The occupation of π₅ in NH₂CHCHCHCHCHNH from energy bounds alone

C₅H₈N₂ is the planar all-trans zigzag NH₂–CH–CH–CH–CH–CH–NH, numbered 1 to 7 in that order. Its chain bonds lie in the yz plane at ±30° to +y, with the even atoms towards +z, and all its angles are 120°, with the zigzag continued by the H on N7. It has N1–C2 = 1.37, C2–C3 = 1.37, C3–C4 = 1.44, C4–C5 = 1.37, C5–C6 = 1.45, C6–N7 = 1.28, N–H = 1.01 and C–H = 1.09 Å. Ĥ is the Coulomb Hamiltonian of 8 π electrons (44 more are frozen) in 7 orbitals: π₁² π₂² π₃² π₄² of Hartree–Fock (RHF) in cc-pVDZ, and the 3 virtual π combinations closest to the STO-3G space. Its rounded integrals define a finite-basis problem, not the continuum one. Energies are in mEh, with totals counted from E(RHF) = −302.859 Eh. The Fock levels are π₁ −515 (52% on N1), π₂ −459 (32% on C6), π₃ −382, π₄ −260 (27% on C5), π₅ 186 (25% on C4), π₆ 323 (27% on C6) and π₇ 421. Percentages are uncertified weights of orbitals on atoms and, below, of vectors in excitations i → a of the RHF determinant (only the largest are listed).

ψ is the lowest of 490 ¹A′ states (in Cs), and A is the occupation of π₅, the number of electrons in that orbital. Operators are projected on these states. Enclose ⟨A⟩ in ψ from the concavity of the lowest energy of Ĥ + λA, using a sharp floor under the second level and these trial states, found anew at each λ in fixed orbitals: configuration interaction truncated by excitation rank. Bounds are rounded outwards. Widths are taken from the printed bounds; other table entries, intermediate steps and diagnostics use unrounded values.

As exceptions, the worked example's bounds on ⟨A⟩, its δ, each λ* and ratios quoted in the text come from the printed numbers. The Ritz bound U is rounded up, and Temple's L down.

The RHF value is 0. A's spectrum lies between A₋ = 0 and A₊ = 2. With ψ as a trial state, the lowest ¹A′ level of Ĥ + λA obeys E₀(λ) ≤ E₀(0) + λ⟨A⟩. So ⟨A⟩ is enclosed by a Ritz bound U ≥ E₀(0) and Temple's L = E − σ²/(β − E) ≤ E₀(±λ), where E and σ are a trial state's mean energy and spread. β is the second level (at λ = 0, 20% π₄ → π₅) rounded down, and is proved by an untimed Cholesky factorization after lifting the lowest state. λ is in mEh.

CISDT (255 functions) has U = −70.1. At λ = 500, L = −49.07 − 55.693²/(348 + 49.07) ≈ −56.9, so ⟨A⟩ ≥ (−56.9 + 70.1)/500 ≈ 0.02. At λ = −100, L = −82.39 − 89.242²/(95 + 82.39) ≈ −127.3, so ⟨A⟩ ≤ (−70.1 + 127.3)/100 ≈ 0.58.
λ | E | σ | β | L | ⟨A⟩
−500 | −603.0 | 118 | −496 | −733.1 | ≤ 1.33
−200 | −115.4 | 114 | −41 | −290.7 | ≤ 1.11
−100 | −82.4 | 89.2 | 95 | −127.3 | ≤ 0.58
−50 | −75.3 | 82.3 | 160 | −104.1 | ≤ 0.68
−20 | −72.0 | 79.0 | 195 | −95.5 | ≤ 1.27
0 | −70.2 | 77.1 | 215 | −91.1 | –
100 | −63.0 | 69.8 | 291 | −76.8 | ≥ −0.07
200 | −58.0 | 64.8 | 321 | −69.1 | ≥ 0.00
500 | −49.1 | 55.7 | 348 | −56.9 | ≥ 0.02
1000 | −41.7 | 48.3 | 362 | −47.5 | ≥ 0.02

Summed over excited states, the uncertified curvature −E₀″(0) is χ = 2×0.162²/299 (64% π₄ → π₅) + 2×0.139²/520 (34% π₄² → π₅²) + 2×0.0984²/726 (13% π₂ π₃ → π₅²) + 2×0.114²/808 (12% π₁ π₄ → π₅ π₆) + … ≈ 0.000552. If the uncertainty δ = U − L(0) = 21.0 and χ stayed constant, ±λ would give a width of 2δ/λ + χλ, which is least, 0.30, at λ* = √(42.0/0.000552) ≈ 280. At the two best λ, though, E − L is 7.8 and 45. Of the actual 0.56, rounding aside, about 73% comes from the errors of L, 18% from curvature and the rest from the error of U. Upper bounds E cannot replace L: doing so at λ = ±20 would claim [0.0849, 0.0940], and miss the true 0.1036.

For each trial space, trying round λ in a range set by λ*, the excitation gap and A's spread, and with the width in units of 0.104, the distance from RHF's 0 to the uncertified true 0.104:
trial | dimension | ms each | δ | λ* | best λ tried | lower | upper | width
RHF | 1 | <0.1 | 260 | 970 | 1000, −100 | A₋ | A₊ | 19
CISD | 91 | 0.7 | 22 | 280 | 500, −100 | 0.02 | 0.60 | 5.6
CISDT | 255 | 4 | 21 | 280 | 500, −100 | 0.02 | 0.58 | 5.4
CISDTQ | 420 | 11 | 0.58 | 46 | ±50 | 0.082 | 0.137 | 0.53
CISDTQ5 | 480 | 15 | 0.45 | 40 | ±50 | 0.084 | 0.134 | 0.48

From CISDT to CISDTQ5, δ shrinks 47-fold and the width 11-fold. The largest changes of occupation from RHF are π₂ −0.050, π₃ −0.057, π₄ −0.086, π₅ +0.104 and π₆ +0.061 (uncertified).

Varying N1–C2, with new orbitals, CISDTQ5 gives:
N1–C2 | RHF value | β − U | δ | λ | lower | upper
1.20 Å | 0 | 280 | 0.35 | ±50 | 0.075 | 0.115
1.37 Å | 0 | 289 | 0.45 | ±50 | 0.084 | 0.134
1.50 Å | 0 | 285 | 0.52 | ±50 | 0.090 | 0.144
1.60 Å | 0 | 283 | 0.56 | ±50 | 0.093 | 0.150